Ground-state bootstrap of a Kerr oscillator and one linear mode with two-photon driving

Bosonic modes a and b have, with no cut-off on the number of quanta,
  H = a†²a² − 3a†a + 0.25(a†² + a²) + b†b + 0.5(a†b†a + a†ab).
Bound its lowest eigenvalue E₀ on both sides.

Bounds, including derived ones, are rounded outwards (lower ones down, upper ones up). Widths and growth factors come from the printed numbers, and keep two significant digits.

Means are taken in a ground state, averaged over a → −a and complex conjugation, so they are real. The equations of motion are
  [a, H] = 2a†a² + 0.5b†a + 0.5ab + 0.5a† − 3a
  [b, H] = 0.5a†a + b
Stationarity, ⟨[O, H]⟩ = 0, gives
  O = b: 0.5⟨a†a⟩ + ⟨b⟩ = 0
  O = a²: 4⟨a†a³⟩ + ⟨a²b⟩ + ⟨b†a²⟩ − 4⟨a²⟩ + ⟨a†a⟩ + 0.5 = 0
  O = b²: ⟨a†ab⟩ + 2⟨b²⟩ = 0
  O = a†ab: 0.5⟨a†²a²⟩ − 0.5⟨a²b⟩ + 0.5⟨b†a²⟩ + ⟨a†ab⟩ + 0.5⟨a†a⟩ = 0
No operator lowers the ground energy, so ⟨O†[H, O]⟩ ≥ 0:
  O = a: −2⟨a†²a²⟩ − ⟨a†ab⟩ − 0.5⟨a²⟩ + 3⟨a†a⟩ ≥ 0
  O = a†: 2⟨a†²a²⟩ + ⟨a†ab⟩ + 0.5⟨a²⟩ + ⟨a†a⟩ + ⟨b⟩ − 3 ≥ 0
  O = b: −0.5⟨a†ab⟩ − ⟨b†b⟩ ≥ 0
  O = b†: 0.5⟨a†ab⟩ + ⟨b†b⟩ + 1 ≥ 0
  O = a†a: −⟨a²⟩ ≥ 0
  O = a†b: 2⟨a†²b†a²b⟩ − 0.5⟨a†²a²b⟩ + ⟨a†b†ab²⟩ + 0.5⟨b†a²b⟩ − ⟨a†ab⟩ + ⟨b†b²⟩ − 4⟨b†b⟩ ≥ 0

For a short certificate, H equals −5.87 + v†Gv, where the positive pivots of G's Gaussian elimination show that it is a sum of squares:
  v = (a², b, a†a, b†, a†², 1), G = [0.0317, −0.0081, −0.0896, −0.0217, 0, 0.263; −0.0081, 0.9768, 0.383, 0, 0.0217, 0.32; −0.0896, 0.383, 0.956, 0.117, 0.0896, −2.0026; −0.0217, 0, 0.117, 0.0232, 0.0081, −0.32; 0, 0.0217, 0.0896, 0.0081, 0.0123, −0.1922; 0.263, 0.32, −2.0026, −0.32, −0.1922, 5.8222], pivots ≈ 0.032, 0.97, 0.57, 0.0025, 1.3×10⁻⁴, 0.027
So E₀ ≥ −5.87.

By themselves, squares O†O with O above weight 2 add nothing, since their leading terms can't cancel. They count in the rows that impose both ⟨O†O⟩ ≥ 0 and ⟨O†[H, O]⟩ ≥ 0. The weights are 1 for a and 2 for b. The table has the least and greatest ⟨H⟩ that the constraints allow, for all O up to a weight, from exactly checked semidefinite duals. The width between them is relative to 1.54, the best upper bound's gain over the best coherent state, whose energy is about −4.083.

constraints | free moments | lower | upper | width | seconds
squares only | 11 | −5.84 | none | — | 0.02
both, weight 2 | 8 | −5.74 | −1.41 | 2.8 | 0.06
both, weight 3 | 21 | −5.74 | −1.41 | 2.8 | 0.3
both, weight 4 | 32 | −5.6210 | −5.48 | 0.092 | 0.3
both, weight 5 | 58 | −5.618304 | −5.526 | 0.060 | 3
both, weight 6 | 80 | −5.61825821 | −5.618239 | 1.2×10⁻⁵ | 7
both, weight 7 | 123 | −5.61825821 | −5.61825820 | 6.5×10⁻⁹ | 72

A trial state with 30 oscillator states a mode gives E₀ ≤ −5.61825820. With constraints left out at weight 6, and a looser tolerance that alone can cost up to 2×10⁻⁸, each bound's distance from the opposite end of the best interval, [−5.61825821, −5.61825820], grows by the factor in brackets:

restriction | lower | upper
O above weight 2 only annihilates | −5.74 (×1.2×10⁷) | −1.41 (×2.2×10⁵)
O above weight 2 has at most one creation operator | −5.6182681 (×990) | −5.571 (×2500)
⟨O†[H, O]⟩ ≥ 0 only to weight 5, stationarity kept | −5.6182602 (×200) | −5.61775 (×26)
⟨O†O⟩ only to weight 5 | −5.61825822 (×2.0) | −5.61812 (×7.2)

With ⟨H⟩ at most the trial state's energy, the constraints bound other means, beside uncertified values.

mean of | certified at weight 6 | an optimum with squares only
a†a | [3.01994, 3.01995] | 2.83
b†b | [2.28452, 2.28453] | 2.03
a†²a² | [6.44333, 6.44334] | 5.55
a†² + a² | [−2.75570, −2.75569] | −3.24
a†b†ab | [7.00941, 7.00942] | not fixed

The best coherent state, rounded to a = 1.5i and b = −1.2, gives E₀ ≤ −4.072. On the Fock states |3, 0⟩, |3, 1⟩, |3, 2⟩, |3, 3⟩, |3, 4⟩,
  H = [−3, 1.5, 0, 0, 0; 1.5, −2, 1.5√2, 0, 0; 0, 1.5√2, −1, 1.5√3, 0; 0, 0, 1.5√3, 0, 3; 0, 0, 0, 3, 1],
and the vector (−0.72, 1, −0.95, 0.68, −0.34) gives E₀ ≤ −5.09. The ratio ⟨a†²a²⟩/⟨a†a⟩² is in [0.7064, 0.7066], so the number distribution is narrower than Poisson's. The covariance of a†a and b†b is positive, in [0.11024, 0.11031].